Is there a bond in the 16tφ state of LiH³⁺?

An electron in ℝ³ has H = −½Δ − 3/r_A − 1/r_B in atomic units, with A and B fixed R apart. In ξ = (r_A+r_B)/R and η = (r_B−r_A)/R, the level that becomes 16t in the united atom, 16tφ, has axial angular momentum m = 3, one node in ξ and 11 nodes in η. With its energy E(R), does W = E + 3/R have a well, or dip under its limit at infinite R?

Bounds are rounded outwards (lower ones down, upper ones up), with the well's depth rounded down and distances after "good to" up. The percentage comes from the printed numbers.

The levels 5fφ, 6gφ, … differ only in η nodes and never cross. At large R the first 11 go to A's n = 5 to 14 and B's n = 5, so 16tφ ends at −1/50 on A (in a tie B's state is lower, as it feels the larger neighbour), with n = 15 and parabolic numbers n₁ = 1, n₂ = 10. There W ≈ −1/50 + 2/R − 135/(2R²) − 3275/R³ (uncertified), which repels at long range through the charges 1 and 2 of the fragments.

With E = −2p²/R², 2r_Ar_B(H−E) is the sum of X = −∂(ξ²−1)∂ + 9/(ξ²−1) + p²(ξ²−1) − 4Rξ on ξ > 1 and Y = −∂(1−η²)∂ + 9/(1−η²) + p²(1−η²) − 2Rη on |η| < 1. X's second eigenvalue α and Y's twelfth β grow with p and cancel at the level, so 16tφ lies above a trial energy exactly when α + β > 0 there. On Laguerre and Legendre series, X and Y are diagonal plus a sum of squares. Dropping the squares beyond a cut gives exact floors under α and β, and zeroing the coefficients beyond it gives ceilings.
An uncertified scan of the curve suggests three distances, and their energies the trial value W = −0.0139, where p² = 1.5R + 0.00695R²:
R = 150, p² ≈ 381.38: α ≥ −455 and β ≥ 464, so α + β ≥ 9.
R = 200, p² ≈ 578.00: α ≤ −608.46 and β ≤ 608.31, so α + β ≤ −0.15.
R = 250, p² ≈ 809.38: α ≥ −761.0 and β ≥ 761.4, so α + β ≥ 0.4.
So W is under −0.0139 at 200 but above it at 150 and 250, and has a minimum between. Shorter cuts at N Laguerre and L Legendre terms show how many that takes:
N | L | W(150) ≥ | W(200) ≤ | W(250) ≥ | well? | time
3 | 24 | −0.017933 | −0.012821 | −0.035332 | undecided | 20 ms
4 | 27 | −0.013906 | −0.013888 | −0.023451 | undecided | 20 ms
4 | 30 | −0.013791 | −0.013889 | −0.019714 | undecided | 20 ms
4 | 33 | −0.013789 | −0.013889 | −0.014249 | undecided | 20 ms
5 | 36 | −0.013133 | −0.013910 | −0.013880 | yes | 20 ms
6 | 36 | −0.013107 | −0.013911 | −0.013872 | yes | 30 ms

Closer triples narrow it. W(180) is at least 0.00015 under W(170) and 2.0×10⁻⁵ under W(190). W(180) is at least 5.8×10⁻⁶ under W(178) and 6.8×10⁻⁷ under W(182). W(180.6) is at least 3.7×10⁻⁸ under W(180.4) and 1.3×10⁻⁸ under W(180.8). So a minimum lies within 0.2 of 180.6, where W ≤ −0.0139555.

Here are more enclosures along 16tφ. The kinetic energy T, and W's slope, which the virial theorem gives as −(W+T)/R from unrounded values, are uncertified.
R | E | W + 1/50 | T | slope
110 | [−0.03610, −0.03609] | [0.01117, 0.01119] | 0.0309 | −0.00020
140 | [−0.03398, −0.03397] | [0.00744, 0.00746] | 0.0220 | −6.7×10⁻⁵
180 | [−0.030622, −0.030621] | [0.006044, 0.006046] | 0.0141 | −9.2×10⁻⁷
230 | [−0.026922, −0.026921] | [0.006121, 0.006123] | 0.0138 | 5.5×10⁻⁷
277 | [−0.024699, −0.024698] | [0.006131, 0.006133] | 0.0139 | 2×10⁻⁸

To cover the gaps between these points, note that the product RE falls as R grows, with slope −T. So a floor under E at R keeps W ≥ −0.01403 inwards as far as (RE + 3)/(−0.01403):
E(277) ≥ −0.0247 gives RW ≥ −3.8419, good to 273.9.
E(273.9) ≥ −0.02483 gives RW ≥ −3.800937, good to 271.
E(271) ≥ −0.02494 gives RW ≥ −3.75874, good to 268.
E(268) ≥ −0.02507 gives RW ≥ −3.71876, good to 265.1.
E(265.1) ≥ −0.02519 gives RW ≥ −3.677869, good to 262.2.
E(262.2) ≥ −0.02532 gives RW ≥ −3.638904, good to 259.4.
E(259.4) ≥ −0.02544 gives RW ≥ −3.599136, good to 256.6.
E(256.6) ≥ −0.02557 gives RW ≥ −3.561262, good to 253.9.
E(253.9) ≥ −0.02569 gives RW ≥ −3.522691, good to 251.1.
E(251.1) ≥ −0.02582 gives RW ≥ −3.483402, good to 248.3.
In all, 66 steps reach 0, the shortest 0.95 long at R = 180. W ≥ −0.01397 takes 140 steps (3.1 s). W ≥ −0.013958 takes 275 steps (5.8 s).

So the least W for R ≤ 277 is in [−0.013958, −0.0139555], a gap of 2.9% of the depth 8.74×10⁻⁵ that comes next. Leaving the well outwards costs at least 8.74×10⁻⁵ hartree, as W(277) ≥ −0.0138681. Its bottom is at least 0.0060 above −1/50, so this well is only metastable.